Spin conditions in density-matrix bounds: HMgBH with B–H1 at 1.5 Å, (5e, 8o)

The model geometry is linear, with these bond lengths in Å: Mg–B 2.21; B–H1 1.21; Mg–H2 1.70. From there B–H1 is set to 1.5 Å, the pieces moving rigidly. H is the Coulomb Hamiltonian of 5 electrons in the 8 natural orbitals of a ²B₁ CASSCF/cc-pVDZ solution, with 7 inner orbitals (5 a₁, 1 b₁, 1 b₂) kept full. This finite model is defined by its integrals in double precision, and its lower bounds say nothing about the continuum.

Orbitals (C2v labels; main atomic weights; outer means beyond the valence shells):
1 (a₁): σ(B–H1); H1 1s 50%, B 2p 32%
2 (a₁): σ(Mg–B); B 2s 55%, B 2p 26%
3 (b₁): B 2pπ
4 (a₁): σ*(B–H1); H1 1s 49%, B 2p 27%
5 (b₂): B 2pπ
6 (a₁): σ*(Mg–B); Mg 3s 38%, Mg 3p 26%
7 (b₁): partly outer B pπ
8 (b₂): outer B dπ

The determinant Φ with occupations |22100000⟩ and unpaired spins up lies at −225.3116 hartree. E is H's lowest doublet eigenvalue, in millihartree (mEh) from there, and −E will be called the correlation energy. How much does each way of imposing the spin tighten the lower bound, and can the bounds order the doublet and the quartet of this H?

Energy bounds are rounded outwards (lower ones down, upper ones up). The gaps and percentages that follow come from the printed numbers.

⟨H⟩ is linear in the one- and two-electron density matrices (the moments), so its minimum under conditions that every state obeys is a lower bound, here certified in interval arithmetic. The minimizing moments are called the optimum. With annihilators a, occupations n = a†a and their total N, ⟨B†B⟩ ≥ 0 for any linear combination B of monomials aa (D), a†a† (Q) or a†a (G). For aaa (T1) or a†aa (T2), the three-electron terms cancel in ⟨B†B + BB†⟩ ≥ 0. T2′ is ⟨B†B + CC†⟩ ≥ 0, where C is of type a†aa and B adds single annihilators to it.

Full CI (252 ²B₁ functions) gives a state Ψ with the leading weights |22100000⟩ 0.938, |02120000⟩ 0.017, |20102000⟩ 0.016, |21000110⟩ 0.0065, |20100200⟩ 0.0053, |12110000⟩ 0.0029 and occupations 1.949, 1.939, 0.991, 0.044, 0.037, 0.022, 0.012, 0.007. Ψ proves E ≤ −63.747 and is numerically exact, so a lower bound's gap to that is its own slack. The lowest quartet (⁴A₂, led by |21101000⟩ 0.782, |12101000⟩ 0.155) is at most 59.889 and the lowest sextet (⁶A₂, led by |11111000⟩ 0.921, |11101100⟩ 0.040) is at most 390.2.

With only ⟨X(N − 5)⟩ = 0, for X = 1 or a†a, every spin is admitted. ⟨X(S_z − 1/2)⟩ = 0 admits every S ≥ 1/2. ⟨S²⟩ = 3/4 can also be put on spin-averaged moments. One can also fix ⟨S²⟩ together with any S_z of the doublet. In the top component, S_z = 1/2, which is Ψ's and has 3 ↑ and 2 ↓ electrons, ⟨S₋S₊⟩ = 3/4 − 1/2×3/2 = 0, so ⟨XS₊⟩ = 0 as well.

Lower bounds on E, with gaps over the correlation energy (– was not run):
imposed | moments | DQG | DQG+T1 | DQG+T1+T2′ | seconds | ⟨S²⟩ at DQG
no spin | 352 | −80.46 (26%) | −75.74 (19%) | −64.417 (1.1%) | 0.09/0.2/1.4 | 0.74
S², averaged | 352 | −80.43 (26%) | −75.65 (19%) | −64.372 (0.98%) | 0.09/0.2/1.3 | 0.75
S_z = 1/2 alone | 876 | −72.07 (13%) | −69.25 (8.6%) | – | 0.5/0.8 | 0.78
S², S_z = 1/2, S₊ | 876 | −71.47 (12%) | −68.91 (8.1%) | −63.960 (0.33%) | 0.5/0.9/6.9 | 0.75

The top component closes 54% of the averaged DQG gap. In a true doublet, the projection theorem gives that component's n↑, n↓ = n/2 ± 2/3 ⟨s·S⟩ for an orbital with occupation n and spin s. At the DQG optima (uncertified):
orbital | n↑, n↓ in Ψ | top component | averaged n | averaged ⟨s·S⟩ | implied n↑, n↓
1 | 0.976, 0.973 | 0.974, 0.968 | 1.941 | −0.001 | 0.970, 0.971
2 | 0.972, 0.967 | 0.970, 0.958 | 1.919 | 0.005 | 0.963, 0.956
3 | 0.987, 0.004 | 0.970, 0.009 | 0.955 | 0.722 | 0.959, −0.004
4 | 0.023, 0.021 | 0.026, 0.024 | 0.054 | −0.009 | 0.021, 0.033
5 | 0.018, 0.018 | 0.031, 0.021 | 0.075 | 0.030 | 0.058, 0.018
6 | 0.010, 0.012 | 0.013, 0.013 | 0.028 | 0.002 | 0.015, 0.013
7 | 0.010, 0.002 | 0.013, 0.002 | 0.016 | 0.004 | 0.011, 0.005
8 | 0.003, 0.003 | 0.005, 0.005 | 0.012 | −0.003 | 0.004, 0.008
No doublet has n₃↓ = −0.004.

With S_z = 1/2 alone, the DQG optimum breaks ⟨XS₊⟩ = 0 for X = a†₃↓a₃↑.
term of XS₊ | Ψ | that optimum
a†₁↑a†₃↓a₃↑a₁↓ | −0.001 | −0.001
a†₂↑a†₃↓a₃↑a₂↓ | −0.001 | 0.000
n₃↓ − n₃↑n₃↓ | 0.003 | 0.011
a†₃↓a†₄↑a₄↓a₃↑ | −0.001 | −0.001
a†₃↓a†₅↑a₅↓a₃↑ | 0.000 | 0.003
a†₃↓a†₆↑a₆↓a₃↑ | 0.000 | 0.001
a†₃↓a†₇↑a₇↓a₃↑ | 0.000 | 0.000
a†₃↓a†₈↑a₈↓a₃↑ | 0.000 | 0.000
sum | 0.000 | 0.013

Even in the top component, the DQG optimum violates T1, for example on orbitals 1 [σ(B–H1)], 2 [σ(Mg–B)], 3 [B 2pπ], 6 [σ*(Mg–B)] and 7 [partly outer B pπ]. Take B₁ = a₇↑a₆↓a₃↓, B₂ = a₃↓a₃↑a₁↓ and B₃ = a₃↓a₃↑a₂↓ (braces are anticommutators).
rounded mean of | Ψ | DQG
{B₁†, B₁} = n₃↓n₆↓n₇↑ + (1−n₃↓)(1−n₆↓)(1−n₇↑) = 1 − n₃↓ − n₆↓ − n₇↑ + n₃↓n₆↓ + n₃↓n₇↑ + n₆↓n₇↑ | 0.9794 | 0.9738
{B₂†, B₂} = n₁↓n₃↑n₃↓ + (1−n₁↓)(1−n₃↑)(1−n₃↓) | 0.0026 | 0.0077
{B₃†, B₃} = n₂↓n₃↑n₃↓ + (1−n₂↓)(1−n₃↑)(1−n₃↓) | 0.0063 | 0.0070
{B₁†, B₂} = [n₃↓ + (1−n₃↓)]a†₆↓a†₇↑a₃↑a₁↓ = a†₆↓a†₇↑a₃↑a₁↓ | 0.0149 | 0.0117
{B₁†, B₃} = [n₃↓ + (1−n₃↓)]a†₆↓a†₇↑a₃↑a₂↓ = a†₆↓a†₇↑a₃↑a₂↓ | 0.0653 | 0.0663
{B₂†, B₃} = [n₃↑n₃↓ − (1−n₃↑)(1−n₃↓)]a†₁↓a₂↓ = −(1 − n₃↑ − n₃↓)a†₁↓a₂↓ | 0.0004 | −0.0064
For B = B₁ − 6B₂ − 9B₃, the last column gives ⟨B†B + BB†⟩ = 0.9738 + 36×0.0077 + 81×0.0070 − 12×0.0117 − 18×0.0663 − 108×0.0064 = −0.2070, against 0.2723 in Ψ. Alone, this 3×3 block gains next to nothing.

There too, the DQG optimum violates T2, for example on orbitals 3, 5 [B 2pπ]. For B = a†₅↓a₅↑a₃↑, {B†, B} = n₃↑n₅↑(1−n₅↓) + (1−n₃↑)(1−n₅↑)n₅↓ = n₅↓ + n₃↑n₅↑ − n₃↑n₅↓ − n₅↑n₅↓ has the mean 0.0014 in Ψ, but −0.0019 in that optimum. Alone, this inequality gains next to nothing.

With averaged moments, the DQG optimum violates T1, for example on orbitals 2 [σ(Mg–B)] and 3, 5 [B 2pπ]. Take B₁ = a₅↓a₃↑a₂↑ and B₂ = a₅↑a₃↓a₂↑.
rounded mean of | averaged Ψ | DQG
{B₁†, B₁} = n₂↑n₃↑n₅↓ + (1−n₂↑)(1−n₃↑)(1−n₅↓) = 1 − n₂↑ − n₃↑ − n₅↓ + n₂↑n₃↑ + n₂↑n₅↓ + n₃↑n₅↓ | 0.009 | 0.006
{B₂†, B₂} = n₂↑n₃↓n₅↑ + (1−n₂↑)(1−n₃↓)(1−n₅↑) | 0.009 | 0.002
{B₁†, B₂} = [n₂↑ + (1−n₂↑)]a†₃↑a†₅↓a₅↑a₃↓ = a†₃↑a†₅↓a₅↑a₃↓ | 0.000 | 0.008
In the last column the cross term's size exceeds the Cauchy–Schwarz limit √(0.006×0.002) = 0.003. For B = B₁ − B₂, ⟨B†B + BB†⟩ = 0.006 + 0.002 − 2×0.008 = −0.008, against 0.018 in the averaged Ψ.

The quartet is bounded with averaged moments and ⟨S²⟩ = 15/4. With the top component's bounds and the two trial energies, that encloses its height above the doublet.
conditions | quartet ≥ | at least | at most
DQG | 37.2 | 37.2 − (−63.747) = 100.947 | 59.889 − (−71.47) = 131.359
DQG+T1 | 47.28 | 47.28 − (−63.747) = 111.027 | 59.889 − (−68.91) = 128.799
DQG+T1+T2′ | 56.46 | 56.46 − (−63.747) = 120.207 | 59.889 − (−63.960) = 123.849
DQG proves that the doublet is the lower of the two in these orbitals, and the last rung pins the splitting to a width of 3.642, or 2.9% of the trial energies' difference.